Elementary eigenfunctions of an electron and the charges 5 and −2 at E = −1/2

An electron in ℝ³ has H = −½Δ − 5/r_A + 2/r_B in atomic units, with A and B fixed R apart. In ξ = (r_A+r_B)/R and η = (r_B−r_A)/R, some eigenfunctions are an exponential times a polynomial. At which distances does that happen for axial angular momentum 0 and energy −1/2? Which levels are these, and what bounds follow at other R?

Bounds are rounded outwards (lower ones down, upper ones up). Slacks come from the printed bounds.

Put p = (1/2)R and ψ = f(ξ)g(η). Then 2r_Ar_B(H + 1/2) acts on fg as X + Y, where
X = −(ξ²−1)∂² − 2ξ∂ + p²(ξ²−1) − 6pξ and Y = −(1−η²)∂² + 2η∂ + p²(1−η²) − 14pη,
the last coefficients being R times the charges' sum 3 and difference 7. A solution needs Xf = αf and Yg = −αg. With s = ξ − 1, X acts as follows on the powers of s that multiply e^(−ps):
1 → −4p − 4ps,
s → −2 − 2s − 2ps²,
s² → −8s + (4p − 6)s².
So it keeps polynomials of degree 2. In w = −η − 1, −Y has the same form, and keeps those of degree 6:
1 → −12p − 12pw,
w → −2 + (−8p − 2)w − 10pw²,
w² → −8w + (−4p − 6)w² − 8pw³,
w³ → −18w² − 12w³ − 6pw⁴,
w⁴ → −32w³ + (4p − 20)w⁴ − 4pw⁵,
w⁵ → −50w⁴ + (8p − 30)w⁵ − 2pw⁶,
w⁶ → −72w⁵ + (12p − 42)w⁶.

The leading minors of α minus the first tridiagonal matrix are
α + 4p,
α² + 4pα + 2α,
α³ + 8α² − 16p²α + 12α − 64p².
The leading minors of α minus the second tridiagonal matrix begin
α + 12p,
α² + 20pα + 2α + 96p²,
α³ + 24pα² + 8α² + 176p²α + 48pα + 12α + 384p³ − 384p²,
α⁴ + 24pα³ + 20α³ + 176p²α² + 192pα² + 108α² + 384p³α − 1152p²α + 288pα + 144α − 9216p³ − 4608p².
Eliminating α, the two determinants share a root, for p ≠ 0, exactly when 331776p¹² − 16213248p¹⁰ + 240386368p⁸ − 1235729520p⁶ + 1755125820p⁴ + 105121800p² − 120558375 = 0. That has 5 positive roots. The zeros of f on ξ > 1 and of g on |η| < 1 then say which level it is, by Sturm's theorem, and it is named after its united-atom limit.

p ≈ 0.5038, R₀ in [1.0076, 1.0077], α ≈ −2.63: f ≈ (ξ+0.53)(ξ−3.87)e^(−pξ) has one node and g ≈ (η+17.18)(η+10.82)(η+6.56)(η+3.58)(η+1.64)(η−0.71)e^(pη) has one node, so this is 3pσ.
p ≈ 1.534, R₀ in [3.0683, 3.0684], α ≈ −8.99: f ≈ (ξ+0.84)(ξ+0.13)e^(−pξ) has no node and g ≈ (η+5.45)(η+3.40)(η+2.06)(η+1.23)(η−0.48)(η−0.91)e^(pη) has 2 nodes, so this is 3dσ.
p ≈ 2.517, R₀ in [5.0339, 5.034], α ≈ 8.40: f ≈ (ξ−1.13)(ξ−1.73)e^(−pξ) has 2 nodes and g ≈ (η+3.92)(η+2.68)(η+1.88)(η+1.35)(η+1.07)(η−0.89)e^(pη) has one node, so this is 4pσ.
p ≈ 3.682, R₀ in [7.3637, 7.3638], α ≈ −3.93: f ≈ (ξ+0.89)(ξ−1.17)e^(−pξ) has one node and g ≈ (η+2.62)(η+1.81)(η+1.32)(η+1.06)(η−0.70)(η−0.95)e^(pη) has 2 nodes, so this is 4dσ.
p ≈ 5.161, R₀ in [10.321, 10.322], α ≈ −22.86: f ≈ (ξ+0.95)(ξ+0.69)e^(−pξ) has no node and g ≈ (η+1.83)(η+1.32)(η+1.06)(η−0.55)(η−0.83)(η−0.97)e^(pη) has 3 nodes, so this is 4fσ.

By the virial theorem the product RE falls along a level as R grows. So (−1/2)R₀/R is a lower bound at every R < R₀, and an upper bound at every R > R₀. Here it is beside enclosures from long Laguerre and Legendre series with proved tails, the slack being its distance from their nearer end:
level | R | bound | enclosure | slack/(−E)
3pσ | 0.95 | E ≥ −0.5304 | [−0.4903, −0.4902] | 8.2%
3pσ | 1.1 | E ≤ −0.4580 | [−0.5174, −0.5173] | 11%
3dσ | 3 | E ≥ −0.5114 | [−0.4900, −0.4899] | 4.4%
3dσ | 3.2 | E ≤ −0.4794 | [−0.5208, −0.5207] | 7.9%
4pσ | 4.8 | E ≥ −0.5244 | [−0.4919, −0.4918] | 6.6%
4pσ | 5.5 | E ≤ −0.4576 | [−0.5152, −0.5151] | 11%
4dσ | 7 | E ≥ −0.5260 | [−0.4875, −0.4874] | 7.9%
4dσ | 8 | E ≤ −0.4602 | [−0.5200, −0.5199] | 11%
4fσ | 10 | E ≥ −0.5161 | [−0.4881, −0.4880] | 5.7%
4fσ | 11 | E ≤ −0.4691 | [−0.5227, −0.5226] | 10%